A particle in a wavy disc with the harmonics 1, 2 and 5

A hard wall follows (1.25ρ cos t, ρ sin t), with ρ = 1 + 0.2 cos t + 0.15 cos 2t − 0.05 cos 5t. Bound the lowest eigenvalue λ of the continuum −∇² inside.

Bounds, including those on the sums u and v, are rounded outwards (lower ones down, upper ones up). Percentages come from the printed bounds.

The area is 1.290625π, so Faber–Krahn gives λ ≥ 4.480. In polar coordinates, these two sums solve −∇²ψ = k²ψ exactly, for k = 2.18 and 2.31:

u = J₀(2.18r) + 0.47 J₁(2.18r) cos θ + 0.81 J₂(2.18r) cos 2θ + 0.3 J₃(2.18r) cos 3θ + 0.06 J₄(2.18r) cos 4θ − 1.9 J₅(2.18r) cos 5θ
v = J₀(2.31r) + 0.57 J₁(2.31r) cos θ + 0.89 J₂(2.31r) cos 2θ + 0.31 J₃(2.31r) cos 3θ − 0.31 J₄(2.31r) cos 4θ − 0.43 J₅(2.31r) cos 5θ

Along the part of the wall that symmetry doesn't repeat, with each term rounded to three decimals and left out if that gives zero:

t | r, θ | u on the wall | v on the wall
0° | 1.625, 0.0° | −0.386 + 0.056 + 0.367 + 0.118 + 0.013 − 0.160 = 0.008 | −0.402 + 0.018 + 0.372 + 0.128 − 0.076 − 0.045 = −0.005
15° | 1.618, 12.1° | −0.384 + 0.058 + 0.336 + 0.094 + 0.008 − 0.078 = 0.034 | −0.401 + 0.021 + 0.342 + 0.103 − 0.050 − 0.022 = −0.007
30° | 1.540, 24.8° | −0.356 + 0.084 + 0.249 + 0.030 − 0.002 + 0.072 = 0.077 | −0.387 + 0.059 + 0.260 + 0.033 + 0.011 + 0.021 = −0.003
45° | 1.332, 38.7° | −0.226 + 0.137 + 0.086 − 0.038 − 0.006 + 0.069 = 0.022 | −0.285 + 0.138 + 0.095 − 0.044 + 0.040 + 0.020 = −0.036
60° | 1.068, 54.2° | 0.040 + 0.147 − 0.107 − 0.053 − 0.003 = 0.024 | −0.032 + 0.168 − 0.124 − 0.062 + 0.018 = −0.032
75° | 0.890, 71.5° | 0.259 + 0.087 − 0.219 − 0.030 + 0.001 − 0.012 = 0.086 | 0.192 + 0.104 − 0.259 − 0.035 − 0.003 − 0.003 = −0.004
90° | 0.850, 90.0° | 0.309 − 0.258 + 0.002 = 0.053 | 0.245 − 0.307 − 0.010 = −0.072
105° | 0.883, 108.5° | 0.268 − 0.087 − 0.217 + 0.029 + 0.011 = 0.004 | 0.201 − 0.104 − 0.257 + 0.035 − 0.003 + 0.003 = −0.125
120° | 0.908, 125.8° | 0.236 − 0.159 − 0.089 + 0.036 − 0.002 = 0.022 | 0.168 − 0.190 − 0.105 + 0.043 + 0.010 = −0.074
135° | 0.932, 141.3° | 0.206 − 0.211 + 0.064 + 0.018 − 0.002 − 0.014 = 0.061 | 0.137 − 0.250 + 0.075 + 0.021 + 0.012 − 0.004 = −0.009
150° | 1.024, 155.2° | 0.093 − 0.235 + 0.211 − 0.014 − 0.012 = 0.043 | 0.021 − 0.273 + 0.245 − 0.016 + 0.003 − 0.004 = −0.024
165° | 1.173, 167.9° | −0.076 − 0.222 + 0.335 − 0.055 + 0.003 + 0.020 = 0.005 | −0.146 − 0.245 + 0.382 − 0.064 − 0.020 + 0.006 = −0.087
180° | 1.250, 180.0° | −0.153 − 0.204 + 0.382 − 0.078 + 0.006 + 0.054 = 0.007 | −0.220 − 0.217 + 0.430 − 0.090 − 0.036 + 0.016 = −0.117

A fine grid with a bound on the second derivative proves u ≥ 0.0028 and v ≤ −0.0030 on the whole wall. As v(0) = 1, a nodal domain of v lies inside, so λ ≤ 2.31² = 5.3361. If u were negative somewhere inside, that nodal domain would have the level 2.18², and so by Faber–Krahn an area of at least 1.216π. For r ≤ 0.3, |Jₘ(x)| ≤ (x/2)ᵐ/m! gives u ≥ J₀(0.654) − 0.199 > 0. The remaining area 1.200625π is too small. So u is positive, and by Barta λ ≥ 2.18² = 4.7524. Linear programs for the coefficients, which must leave a margin for the gaps in the grid, give:

highest order | lower | upper | gap/upper | time
0 | 2.19 | 8.03 | 73% | 0.2 s
1 | 2.75 | 8.01 | 66% | 0.3 s
2 | 4.53 | 5.57 | 19% | 0.5 s
4 | 4.70 | 5.32 | 12% | 0.6 s
7 | 4.91 | 5.20 | 5.6% | 0.9 s
11 | 5.017 | 5.080 | 1.2% | 1.2 s
17 | 5.028 | 5.069 | 0.81% | 1.8 s

The best lower bound, 5.028, beats Faber–Krahn by 12%.